Barta's bound for the XXZ model on an 11-site fragment of the honeycomb lattice

For 11 spins 1/2, H = Σ (SᵢˣSⱼˣ + SᵢʸSⱼʸ + 2 SᵢᶻSⱼᶻ) over 11 bonds: 1–2, 1–4, 3–4, 3–5, 4–6, 5–8, 6–7, 6–9, 8–9, 9–10, 10–11. Bound the lowest energy E with total Sᶻ = 1/2, and the step from E to the lowest energy with Sᶻ = 3/2.

Bounds are rounded outwards (lower ones down, upper ones up) unless marked “about”, and the stars' minima are rounded down. Errors and the step's range come from the printed bounds.

Rotating the sublattice {1,3,6,8,10} by π about z (Marshall) makes every exchange element −1/2, so E ≥ min Hψ/ψ for any ψ > 0 on the 462 configurations with 5 spins down. If a counts antiparallel bonds, ψ = 1 has Hψ/ψ = 5.5 − 1.5a. As a is at most 11 and averages 11×2×5×6/(11×10) = 6, −11 ≤ E ≤ −3.500.

Take ψ = tᵃ with t = 1.61. Exchanging an antiparallel bond's spins adds −½t^(the change in a) to the diagonal energy. The worst configuration at each a:
a | configurations | down spins of the worst | Hψ/ψ
11 | 1 | {1,3,6,8,10} | −5.5 − ½(2t⁻¹ + 3t⁻² + 4t⁻³ + 2t⁻⁴) ≥ −7.328
10 | 5 | {2,3,6,8,10} | −4.5 − ½(t + 2t⁻¹ + 4t⁻² + 2t⁻³ + t⁻⁴) ≥ −7.012
9 | 17 | {1,3,7,8,10} | −3.5 − ½(t² + 6t⁻¹ + 2t⁻²) ≥ −7.046
8 | 58 | {1,4,6,8,10} | −2.5 − ½(t³ + t + 2 + t⁻¹ + t⁻² + 2t⁻³) ≥ −7.135
7 | 98 | {1,3,4,8,10} | −1.5 − ½(t⁴ + t + 1 + 3t⁻¹ + t⁻²) ≥ −7.290
6 | 99 | {2,3,5,7,10} | −0.5 − ½(t³ + 2t² + 2t + t⁻¹) ≥ −7.100
5 | 103 | {1,4,6,8,9} | 0.5 − ½(2t³ + 2t² + t) ≥ −7.071
4 | 60 | {2,6,7,8,9} | 1.5 − ½(t⁴ + t³ + t² + t) ≥ −6.048
3 | 17 | {3…7} | 2.5 − ½(t⁴ + t³ + t²) ≥ −4.243
2 | 4 | {1,2,4,6,7} | 3.5 − ½(t⁴ + t³) ≥ −1.947
So E ≥ −7.328. Raising t worsens the row a = 7, and lowering it a = 11. Numerically, those values of a hold 4.3% and 50% of the true state's weight.

For comparison, a star of d bonds with Sᶻ = m has its lowest level at −Δ/4 − ½√((d+1)²/4 + (Δ² − 1)m²) if |m| ≤ (d − 1)/2, where Δ = 2 is the zz coupling. Its polarized states, at Δd/4, lie higher. H is the sum of the stars of 2 and 3 bonds around {1,3,6,8,10}, with the minima −0.5 − ½√(1.5² + 3×0.5²) and −0.5 − ½√(2² + 3×1²), so E ≥ −4×1.367 − 1.823 = −7.291.

The eigenvector certifies −6.72895 ≤ E ≤ −6.72894. Barta's and Rayleigh's bounds, each optimized, with parameters counted after symmetry and errors relative to that upper end:
  tᵃ (1 parameter): −7.320 (8.8%) and −6.240 (7.3%)
  a factor per bond and site (12 parameters): −6.933 (3.0%) and −6.637 (1.4%)
  + pairs at distance 2 (20 parameters): −6.880 (2.2%) and −6.703 (0.39%)
  + all pairs (30 parameters, 0.1 s): −6.835 (1.6%) and −6.714 (0.22%)
Rayleigh's best t is about 2.187, and at its unrounded value Barta's bound is about −18.6.

With 4 spins down, such functions give [−5.506, −5.35]. So by them alone the step lies between −5.506 + 6.714 = 1.208 and −5.35 + 6.835 = 1.485. That sector's eigenvector certifies [−5.36462, −5.36461], and the two eigenvectors narrow the difference to [1.36432, 1.36434].